Bounds on the lowest ²B₂ and ⁴B₂ levels of three electrons on three charges 3/2 (isosceles triangle with apex angle 120°, R = 2 bohr)

Three electrons move in the continuum around fixed point charges: X(1) and X(3) are each a distance R from X(2), at an angle of 120°, where R = 2. In atomic units Ĥ = h₁ + h₂ + h₃ + 1/r₁₂ + 1/r₁₃ + 1/r₂₃, with h = −∇²/2 − (3/2)/r_X(1) − (3/2)/r_X(2) − (3/2)/r_X(3). Energies omit the Coulomb energy among the centres, 2·(9/4)/2 + (9/4)/3.464 ≈ 2.900. The point group is C2v, with X(1) at (0, 1.73, −0.33), X(2) at (0, 0, 0.67) and X(3) at (0, −1.73, −0.33). In each of the sectors ²B₂ (transforming like y) and ⁴B₂, the levels are E₀ ≤ E₁ ≤ …, with each multiplet counted once. Enclose E₀.

Bounds are rounded outwards (lower ones and ρ down, upper ones up). Percentage gaps come from the printed numbers.

The simplest bound unites the centres. With the hydrogen-like g_A = −∇²/2 − 4.5/r_A, h = (1/3)g_X(1) + (1/3)g_X(2) + (1/3)g_X(3), so dropping the repulsion and filling each g's shells gives at least −22.78125 for doublets (1s² 2s) and −15.1875 for quartets (1s 2s 2p). The states of h below −0.502 are counted by the eigenvalues above 1 of its Birman–Schwinger kernel. Expanding that in 1518 Sturmians, with a bound on the rest, shows that eigenvalue number 29 is at most 0.976, so there are only 28: 12×a₁ + 7×b₂ + 6×b₁ + 3×a₂. Gaussian orbitals |i⟩ approximate those, and 3×b₁ + 3×b₂ + 5×a₁ + a₂ more allow for correlation. Bounds on their residuals prove h ≥ Σ eᵢ|i⟩⟨i| − 0.502(1 − P), where P projects on all 40. These are the main ones used below, with their radius about the centre of charge, their mean inverse distance from each kind of centre (which shows where they sit) and their e:

orbital | √⟨r²⟩ | ⟨1/r_X(1)⟩ | ⟨1/r_X(2)⟩ | e
1a₁ | 1.34 | 0.63 | 1.27 | −2.7347
1b₂ | 1.93 | 0.95 | 0.54 | −2.2833
2a₁ | 1.89 | 0.81 | 0.93 | −2.0199
1b₁ | 2.17 | 0.44 | 0.57 | −1.4260
3a₁ | 2.3 | 0.49 | 0.53 | −1.3740
4a₁ | 3.0 | 0.38 | 0.45 | −1.1292
2b₂ | 2.6 | 0.46 | 0.50 | −1.1245
1a₂ | 2.9 | 0.42 | 0.39 | −1.0439
3b₂ | 3.8 | 0.38 | 0.33 | −0.9585
5a₁ | 3.2 | 0.35 | 0.43 | −0.9215

Without repulsion a configuration has its bare energy, the sum of its e. Bazley's projection restores part of the repulsion: by Cauchy–Schwarz, 1/r₁₂ is at least the operator that is (Q r₁₂ Q)⁻¹ on a set Q of orbital pairs and 0 elsewhere. One use of it is to split Ĥ into pairs, as half the sum of hᵢ + hⱼ + 2/rᵢⱼ. Each term is then above −4.227 (³B₂) as a triplet and −4.320 (¹A₁) as a singlet. That gives (3/4)(−4.227 − 4.320) ≥ −6.411 for doublets, which have on average 3/2 pairs of each kind, and (3/2)(−4.227) ≥ −6.341 for quartets, whose three pairs are all triplets. With the three projected repulsions kept together, a state with an electron outside P is only known to lie above the other two electrons' bound plus that electron's −0.502. That is a ceiling on the bounds, at −4.815 − 0.502 = −5.317 for doublets and −4.605 − 0.502 = −5.107 for quartets. With all pairs in Q, the sectors with the lowest bounds are:

sector | lowest configuration | bare | configurations | E₀ ≥
²B₂ | (1a₁)² 1b₂ | −2.7347 − 2.7347 − 2.2833 = −7.7527 | 5414 | −6.185
²A₁ | (1a₁)² 2a₁ | −2.7347 − 2.7347 − 2.0199 = −7.4893 | 5701 | −5.957
²B₁ | (1a₁)² 1b₁ | −2.7347 − 2.7347 − 1.4260 = −6.8954 | 5245 | −5.413
²A₂ | (1a₁)² 1a₂ | −2.7347 − 2.7347 − 1.0439 = −6.5133 | 4960 | ceiling
⁴B₂ | 1a₁ 1b₂ 2a₁ | −2.7347 − 2.2833 − 2.0199 = −7.0379 | 2512 | −5.796
⁴A₂ | 1a₁ 1b₂ 1b₁ | −2.7347 − 2.2833 − 1.4260 = −6.4440 | 2402 | −5.238
⁴B₁ | 1a₁ 2a₁ 1b₁ | −2.7347 − 2.0199 − 1.4260 = −6.1806 | 2447 | ceiling
⁴A₁ | 1a₁ 1b₂ 2b₂ | −2.7347 − 2.2833 − 1.1245 = −6.1425 | 2519 | ceiling

The next bare energies in ²B₂ are 1a₁ 1b₂ 2a₁ at −7.0379, (1a₁)² 2b₂ at −6.5939 and (1a₁)² 3b₂ at −6.4279. The next bare energies in ⁴B₂ are 1a₁ 1b₂ 3a₁ at −6.3920, 1a₁ 1b₂ 4a₁ at −6.1472 and 1a₁ 1b₂ 5a₁ at −5.9395. With Q limited to pairs of the lowest orbitals (34 s in all), the ceiling and the first two levels' bounds are:

orbitals | ²B₂ ceiling | E₀ ≥ | E₁ ≥ | ⁴B₂ ceiling | E₀ ≥ | E₁ ≥
2 | −5.365 | −6.653 | −6.486 | −5.257 | −6.653 | −6.007
3 | −5.354 | −6.265 | −5.999 | −5.127 | −5.999 | −5.867
4 | −5.352 | −6.263 | −5.999 | −5.127 | −5.999 | −5.867
6 | −5.341 | −6.248 | −5.964 | −5.122 | −5.860 | −5.542
9 | −5.340 | −6.233 | −5.598 | −5.117 | −5.841 | −5.536
13 | −5.338 | −6.230 | −5.596 | −5.116 | −5.836 | −5.362
28 | −5.334 | −6.221 | −5.495 | −5.114 | −5.825 | −5.214
34 | −5.327 | −6.206 | −5.467 | −5.110 | −5.810 | −5.202
40 | −5.317 | −6.185 | −5.440 | −5.107 | −5.796 | −5.194

For a normalized ψ of K symmetrized correlated Gaussians, λ = ⟨Ĥ⟩ is an upper bound and r = (Ĥ − λ)ψ is the residual. If λ < ρ ≤ E₁, then (Ĥ − E₀)(Ĥ − ρ) ≥ 0, which gives Temple's E₀ ≥ λ − ‖r‖²/(ρ − λ). Even with half its kinetic energy, h is certified to stay above −4.1. So with T the electrons' kinetic energy and any s > 0, Ĥ + c ≥ (T + s)/2 for c = 12.3 + s/2. Dividing the product by Ĥ + c discounts the residual's short wavelengths, and gives the weighted bound E₀ ≥ λ − μ(ρ + c)/(ρ − λ) for a certified μ ≥ 2⟨r|(T + s)⁻¹|r⟩. Both norms are rounded up far enough to cover the rounding of λ.

²B₂ has ρ = −5.44, s = 2 and c = 13.3:

K | λ | ‖r‖² | μ | Temple's bound | weighted bound | seconds
4 | −6.013 | 3.93 | 0.206 | −12.88 | −8.839 | 0.2
8 | −6.089 | 3.09 | 0.0988 | −10.86 | −7.286 | 0.5
16 | −6.123 | 2.06 | 0.0405 | −9.14 | −6.590 | 1.1
32 | −6.138 | 1.43 | 0.0148 | −8.19 | −6.305 | 3.5
64 | −6.1443 | 0.786 | 0.00429 | −7.27 | −6.1922 | 11
128 | −6.1457 | 0.439 | 0.00101 | −6.768 | −6.1570 | 43
256 | −6.14613 | 0.217 | 0.000235 | −6.454 | −6.14875 | 170

In the last row ρ − λ = 0.70613, so the weighted bound subtracts 0.000235·7.86/0.70613 ≤ 0.00262.

⁴B₂ has ρ = −5.194, s = 2 and c = 13.3:

K | λ | ‖r‖² | μ | Temple's bound | weighted bound | seconds
4 | −5.703 | 3.65 | 0.112 | −12.88 | −7.487 | 0.1
8 | −5.743 | 3.03 | 0.0530 | −11.27 | −6.526 | 0.3
16 | −5.764 | 1.78 | 0.0170 | −8.89 | −6.006 | 0.8
32 | −5.7716 | 0.935 | 0.00470 | −7.40 | −5.8376 | 2.3
64 | −5.7734 | 0.467 | 0.00116 | −6.580 | −5.7897 | 11
128 | −5.77386 | 0.303 | 0.000270 | −6.297 | −5.77764 | 43
256 | −5.773952 | 0.135 | 5.58×10⁻⁵ | −6.007 | −5.774732 | 170

In the last row ρ − λ = 0.579952, so the weighted bound subtracts 5.58×10⁻⁵·8.106/0.579952 ≤ 0.000780.

Here are the lower bounds together. In brackets is each one's gap to the best upper bound, relative to the ionization energy (the ion's ground energy, from a separate trial function, less this level's upper bound: −4.793 + 6.146 = 1.353 for ²B₂) and the mean electron repulsion (1.206 for ⁴B₂).

method | ²B₂ | ⁴B₂
united centres | −22.782 (1230%) | −15.188 (781%)
bare | −7.7527 (119%) | −7.0379 (105%)
pairs | −6.411 (20%) | −6.341 (47%)
Bazley, 40 orbitals | −6.185 (2.9%) | −5.796 (1.8%)
Temple | −6.454 (23%) | −6.007 (19%)
weighted | −6.14875 (0.19%) | −5.774732 (0.065%)
E₀ ∈ | [−6.14875, −6.14613] | [−5.774732, −5.773952]

⁴B₂ − ²B₂ is in [0.371398, 0.374798], and the first row whose bound on ⁴B₂ proves that order is "Bazley, 40 orbitals". Adding at least 2.899 for the centres puts ²B₂ above −3.250, at least 0.125 above separated centres with one 1s electron on a charge 3/2, one 1s electron on another charge 3/2 and one 1s electron on another charge 3/2 (−9/8 − 9/8 − 9/8 = −3.375). Adding at least 2.899 for the centres puts ⁴B₂ above −2.876, at least 0.499 above separated centres with one 1s electron on a charge 3/2, one 1s electron on another charge 3/2 and one 1s electron on another charge 3/2. The lowest doublet is ²B₂, as the same methods give ²A₁ ≥ −5.957, ²B₁ ≥ −5.413 and at least −5.317 in every other sector. The lowest quartet is ⁴B₂, as the same methods give ⁴A₂ ≥ −5.238 and at least −5.107 in every other sector. The last trial functions have these means, which are not bounds (Σ runs over the electrons or their pairs, and equivalent centres are averaged):

state | kinetic energy | r₁₂ | Σ1/rᵢⱼ | Σ1/r_X(1) | Σ1/r_X(2)
²B₂ | 3.132 | 2.61 | 1.419 | 2.280 | 2.570
⁴B₂ | 3.939 | 2.86 | 1.206 | 2.340 | 2.600